Casimir bounds for Fe₁₂ as a ring of 11 with one edge capped

All 12 sites are Fe³⁺ (s = 5/2). H = Σ J Sᵢ·Sⱼ over 13 bonds (model values, cm⁻¹):
J = 60 on 1–12, 2–12
J = 40 on 1–2, 1–11, 2–3, 3–4, 4–5, 5–6, 8–9, 9–10, 10–11
J = 30 on 6–7, 7–8
Bound E₀, the lowest of its 2.2×10⁹ energies, by splitting H into solvable pieces.

Bounds are rounded outwards (lower ones down, upper ones up). Gaps, the slack and its shares come from the printed numbers.

If H is a sum of pieces, E₀ is at least the sum of their lowest eigenvalues. S(A) sums the spins on the sites A, so S(A)² = Σ s(s+1) + 2Σ Sᵢ·Sⱼ. Two such spins of sizes a and b, coupled to c (written a ⊗ b → c), have S(A)·S(B) = [c(c+1) − a(a+1) − b(b+1)]/2. Images are under (1 2)(3 11)(4 10)(5 9)(6 8).

Minimizing each bond, E₀ ≥ −9×40×(5/2)×(5/2 + 1) − 2×60×(5/2)×(5/2 + 1) − 2×30×(5/2)×(5/2 + 1) = −4725. That would need S₁·S(2,11,12) = −3×8.75 = −26.25, below its minimum −21.25.

A star is a site with some of its neighbours. A linear program shares the couplings among stars:
  20 S₁·S(2,11,12) ≥ −20×(5/2)×(15/2 + 1) = −425; likewise S₂·S(1,3,12)
  20 S₃·S(2,4) ≥ −20×(5/2)×(5 + 1) = −300; likewise S₁₁·S(1,10)
  20 S₄·S(3,5) ≥ −20×(5/2)×(5 + 1) = −300; likewise S₁₀·S(9,11)
  20 S₅·S(4,6) ≥ −20×(5/2)×(5 + 1) = −300; likewise S₉·S(8,10)
  20 S₆·S(5,7) ≥ −20×(5/2)×(5 + 1) = −300; likewise S₈·S(7,9)
  10 S₇·S(6,8) ≥ −10×(5/2)×(5 + 1) = −150
  40 S₁₂·S(1,2) ≥ −40×(5/2)×(5 + 1) = −600
Pairs in several pieces get their full J: 2×20 = 40 on 1–2, 1–11, 3–4, 4–5, 5–6; 40 + 20 = 60 on 1–12; 20 + 10 = 30 on 6–7 (and pairs equivalent by symmetry). So E₀ ≥ −2×425 − 2×300 − 2×300 − 2×300 − 2×300 − 150 − 600 = −4000. No weights do better: ⟨Sᵢ·Sⱼ⟩ = −6.25 on 1–2; −7.5 on 1–11, 1–12, 2–3, 2–12, 3–4, 4–5, 5–6, 6–7, 7–8, 8–9, 9–10, 10–11 obeys all such inequalities at this energy. But it makes S(1,2,12)² = 26.25 + 2×(−6.25 − 2×7.5) = −16.25, below its minimum 0.75.

Adding triangles:
  20 S(1,2,12)² ≥ 20×(1/2)×(3/2) = 15
  40 S₃·S(2,4) ≥ −40×(5/2)×(5 + 1) = −600; likewise S₁₁·S(1,10)
  40 S₅·S(4,6) ≥ −40×(5/2)×(5 + 1) = −600; likewise S₉·S(8,10)
  30 S₇·S(6,8) ≥ −30×(5/2)×(5 + 1) = −450
  20 S₁₂·S(1,2) ≥ −20×(5/2)×(5 + 1) = −300
Pairs in several pieces get their full J: 40 + 20 = 60 on 1–12 (and pairs equivalent by symmetry). Subtract the squares' s(s+1) terms, 60×8.75 = 525. So E₀ ≥ 15 − 2×600 − 2×600 − 450 − 300 − 525 = −3660.

S(A)², S(B)² and S(A)·S(B) commute, so mixed pieces are solvable too, bonded or not:
  40 S₃·S(2,4) ≥ −40×(5/2)×(5 + 1) = −600; likewise S₁₁·S(1,10)
  40 S₅·S(4,6) ≥ −40×(5/2)×(5 + 1) = −600; likewise S₉·S(8,10)
  30 S₇·S(6,8) ≥ −30×(5/2)×(5 + 1) = −450
  60 S₁₂·S(1,2) + 20 S(1,2)² is least at 5/2 ⊗ 3 → 1/2: 60×(−10) + 20×12 = −360
Subtract the squares' s(s+1) terms, 40×8.75 = 350. So E₀ ≥ −2×600 − 2×600 − 450 − 360 − 350 = −3560.

Any state's mean energy bounds E₀ from above. A collinear state with 3, 5, 7, 9, 11, 12 down frustrates 1–2 and gives −2×375 − 8×250 − 2×187.5 + 250 = −2875. In a coupled state Sᵢ acts as gᵢS(A) (projection theorem), with g = 1 at first. Joining A to B adds the energy K times the product S(A)·S(B), where K = Σ J gᵢgⱼ over the bonds between them:
  Align S(3,12) to 5: g = 1/2.
  Align S(4,6) to 5: g = 1/2.
  Align S(8,10) to 5: g = 1/2.
  S(8,10) with S₉, 5 ⊗ 5/2 → 5/2: product (8.75 − 30 − 8.75)/2 = −15, K = 2×40×(1/2) = 40, energy −600; g scales by (30 − 15)/8.75 = 12/7 and −5/7.
  S₁ with S(8,9,10), 5/2 ⊗ 5/2 → 5: product (30 − 8.75 − 8.75)/2 = 6.25, K = 0, energy 0; g scales by 1/2 and 1/2.
  S₂ with S(3,12), 5/2 ⊗ 5 → 5/2: product (8.75 − 8.75 − 30)/2 = −15, K = 40×(1/2) + 60×(1/2) = 50, energy −750; g scales by (8.75 − 15)/8.75 = −5/7 and 12/7.
  S(2,3,12) with S₇, 5/2 ⊗ 5/2 → 5: product (30 − 8.75 − 8.75)/2 = 6.25, K = 0, energy 0; g scales by 1/2 and 1/2.
  S(4,6) with S₅, 5 ⊗ 5/2 → 5/2: product (8.75 − 30 − 8.75)/2 = −15, K = 2×40×(1/2) = 40, energy −600; g scales by (30 − 15)/8.75 = 12/7 and −5/7.
  S(2,3,7,12) with S(4,5,6), 5 ⊗ 5/2 → 5/2: product (8.75 − 30 − 8.75)/2 = −15, K = 40×(3/7)×(6/7) + 30×(1/2)×(6/7) = 1350/49, energy −20250/49; g scales by (30 − 15)/8.75 = 12/7 and −5/7.
  S(2…7,12) with S₁₁, 5/2 ⊗ 5/2 → 5: product (30 − 8.75 − 8.75)/2 = 6.25, K = 0, energy 0; g scales by 1/2 and 1/2.
  S(1,8,9,10) with S(2…7,11,12), 5 ⊗ 5 → 0: product (0 − 30 − 30)/2 = −30, K = 40×(−15/49)×(1/2) + 40×(1/2)×(1/2) + 60×(18/49)×(1/2) + 30×(3/7)×(3/7) + 40×(3/7)×(1/2) = 1420/49, energy −42600/49.
So E₀ ≤ −2×600 − 750 − 20250/49 − 42600/49 < −3232.6, with S = 0.

method | certified E₀ | relative gap to −3404.0
13 bonds | ≥ −4725.0 | 39%
+ 18 stars | ≥ −4000.0 | 18%
+ 1 triangle | ≥ −3660.0 | 7.5%
6 pieces as above | ≥ −3560.0 | 4.6%
SDP, ⟨O†O⟩ ≥ 0 for O linear in the spins (36 moments, <0.1 s) | ≥ −4041.6 | 19%
SDP, O quadratic (1167 moments, 2 s) | ≥ −3423.6 | 0.58%
collinear | ≤ −2875.0 | 16%
coupled | ≤ −3232.6 | 5.0%
matrix-product state (80 multiplets kept, S = 0, 2 s) | ≤ −3404.0 | 0

Uncertified ⟨Sᵢ·Sⱼ⟩, averaged over images, in the matrix-product state (coupled state in brackets): 3.91 (4.59) on 1–2, −7.39 (−7.50) on 1–11, −6.77 (−6.51) on 1–12, −7.13 (−5.97) on 3–4, −7.22 (−7.50) on 4–5, −7.27 (−7.50) on 5–6, −7.12 (−5.97) on 6–7. The last split's slack, −3404 + 3560 = 156, divides among its pieces by how far their means in that state (from unrounded correlations) exceed their minima:
piece | mean | minimum | share with images
60 S₁₂·S(1,2) + 20 S(1,2)² | −305.4 | −360 | 35%
40 S₅·S(4,6) | −579.7 | −600 | 26%
40 S₃·S(2,4) | −581 | −600 | 24%
30 S₇·S(6,8) | −427.5 | −450 | 14%
Rounding makes the shares total 99%.